The Hartree–Fock weight in PH₂Cl, from energy moments

PH₂Cl has the mirror plane yz, with z pointing from P to Cl and the PH₂ bisector tilted by ω from −z towards +y. It has P–H = 1.43 Å, P–Cl = 2.10 Å, ∠HPH = 92° and ω = 80°. Ĥ is the Coulomb Hamiltonian of 14 electrons (20 more are frozen) in 10 orbitals: 9a′² 10a′² 3a″² 11a′² 12a′² 4a″² 13a′² of Hartree–Fock (RHF) in cc-pVDZ, and the 3 virtual combinations closest to the STO-3G space. Its rounded integrals define a finite-basis problem, not the continuum one. Energies are in mEh, with totals counted from E(RHF) = −801.414 Eh. The Fock levels are 9a′ −1103 (85% on Cl), 10a′ −843 (56% on P), 3a″ −563 (46% on H), 11a′ −546 (56% on Cl), 12a′ −487 (78% on Cl), 4a″ −449 (84% on Cl), 13a′ −389 (58% on P), 14a′ 219 (69% on P), 5a″ 358 (58% on P) and 15a′ 456 (51% on P). Percentages are uncertified weights of orbitals on sets of like atoms and, below, of vectors in excitations i → a of the RHF determinant (only the largest are listed).

ψ is the lowest of 2528 ¹A′ states (in Cs), with energy E₀. Bound w = |⟨Φ|ψ⟩|², for the RHF determinant Φ, from its Lanczos coefficients a_k (diagonal) and b_k, which encode its energy moments, and a sharp floor under the second level. Bounds are rounded outwards. Widths are taken from the printed bounds; other table entries, intermediate steps and diagnostics use unrounded values.

As exceptions, (V/D)², the share of the variance and the share of the slack come from the printed numbers.

The second ¹A′ level (87% 13a′ → 14a′), rounded down, is β = 253. A verified Cholesky factorization of Ĥ − β plus a rank-one term proves that only ψ lies below it (this step needs the whole matrix, and is not timed below). So w is Φ's whole weight below 253. These are the heaviest excitations in ψ, each with the norm V and mean energy D of its part of ĤΦ, and the first-order weight (V/D)² (all uncertified):
excitation | coupling V | energy D | (V/D)² | weight in ψ
11a′² → 14a′² | 66 | 994 | 0.0044 | 0.0035
3a″² → 5a″² | 72 | 1262 | 0.0033 | 0.0033
3a″ 13a′ → 5a″ 15a′ | 56 | 1256 | 0.0020 | 0.0027
10a′ 3a″ → 5a″ 15a′ | 70 | 1721 | 0.0017 | 0.0023
3a″ 11a′ → 5a″ 15a′ | 56 | 1460 | 0.0015 | 0.0021

Their V² make up 33% of the variance, b₁² = 249.82². With a₁ = 0, Cantelli's inequality gives w ≥ 253²/(253² + 249.82²) ≈ 0.506. Next, a₂ = 1377.10, so the Ritz values are 688.55 ∓ √(688.55² + 249.82²) = −43.92 and 1421.02. As E₀ is below the first, averaging (Ĥ − 1421.02)² in Φ gives w ≤ (249.82² + 1421.02²)/1464.94² ≈ 0.971 (Gauss). For the other side, the pivots of the Lanczos matrix minus β start from d₁ = −253, with d₂ = 1377.10 − 253 + 249.82²/253 = 1370.8. Closing the chain with a* = β + b₂²/d₂ = 253 + 490.35²/1370.8 = 428.4 makes β an eigenvalue, with the levels −65.3, 253 and 1617.8 (Gauss–Radau) and the lowest eigenvector (1, −0.2615, 0.2597). No spectrum with these moments has less weight below β (Chebyshev–Markov–Stieltjes), so w ≥ 1/(1 + 0.2615² + 0.2597²) ≈ 0.880.

Repeating this for 10 steps (60 ms to find a_k and b_k), the lowest levels also enclose E₀ (Lehmann, Ritz). The last column uses the uncertified w = 0.96035:
k | a_k | b_k | d_k | a* | E₀ ≥ | E₀ ≤ | w ≥ | w ≤ | width/(1 − w)
1 | 0 | 250 | −253 | 6 | −246.7 | 0 | 0.506 | 1 | 12
2 | 1377 | 490 | 1371 | 428 | −65.4 | −43.9 | 0.880 | 0.971 | 2.3
3 | 2089 | 842 | 1660 | 680 | −51.1 | −47.5 | 0.944 | 0.964 | 0.50
4 | 2513 | 1166 | 1833 | 995 | −49.01 | −48.15 | 0.9560 | 0.9616 | 0.14
5 | 2923 | 1522 | 1928 | 1455 | −48.61 | −48.31 | 0.9587 | 0.9610 | 0.058
6 | 3603 | 1794 | 2148 | 1751 | −48.49 | −48.36 | 0.95964 | 0.96062 | 0.025
7 | 4442 | 2362 | 2691 | 2326 | −48.442 | −48.389 | 0.95999 | 0.96049 | 0.013
8 | 5213 | 2471 | 2886 | 2368 | −48.424 | −48.399 | 0.96016 | 0.96042 | 0.0066
9 | 5804 | 2634 | 3436 | 2272 | −48.414 | −48.403 | 0.96026 | 0.96039 | 0.0033
10 | 5296 | 2073 | 3025 | 1674 | −48.4092 | −48.4050 | 0.960316 | 0.960366 | 0.0013

At k = 3, 82% of the slack is in the lower bound, whose spectrum puts 0.024 at 253. The true second level has 6.5×10⁻⁶, and the heaviest excited levels have 0.0028 at 934 (24% 11a′² → 14a′²), 0.0038 at 1041 (22% 3a″ 13a′ → 5a″ 15a′) and 0.0015 at 1224 (10% 12a′ 13a′² → 14a′ 5a″²), uncertified. Lowering β to 102 or 12 would leave w ≥ 0.903 or 0.707. Knowing E₀ = −48.41 would give Eckart's w ≥ 253/301.41 ≈ 0.839, and Gordon's w ≤ 1/(1 + (48.41/249.82)²) ≈ 0.964, and then [0.949, 0.962] at k = 2, [0.9585, 0.9607] at k = 3 and [0.95988, 0.96045] at k = 4.

Varying P–Cl, with new orbitals each time:
P–Cl | b₁ | a₂ | b₂ | β | w ≥ (Cantelli) | w at k = 2 | w later | heaviest excitation
1.80 Å | 248 | 1520 | 549 | 373 | 0.694 | [0.923, 0.976] | [0.9653, 0.9683] at k = 4 | 0.20% 3a″ 4a″ → 5a″²
2.10 Å | 250 | 1377 | 490 | 253 | 0.506 | [0.880, 0.971] | [0.9587, 0.9610] at k = 5 | 0.35% 11a′² → 14a′²
2.50 Å | 250 | 1264 | 502 | 135 | 0.225 | [0.740, 0.965] | [0.9400, 0.9439] at k = 7 | 0.61% 12a′ 13a′ → 14a′²
2.80 Å | 250 | 1222 | 518 | 73 | 0.078 | [0.552, 0.963] | [0.9194, 0.9229] at k = 10 | 1.9% 13a′² → 14a′²
3.40 Å | 250 | 1187 | 537 | 1 | 1×10⁻⁵ | [0.157, 0.961] | [0.8502, 0.8538] at k = 13 | 6.9% 13a′² → 14a′²

So w falls at each step from 1.80 Å to 3.40 Å.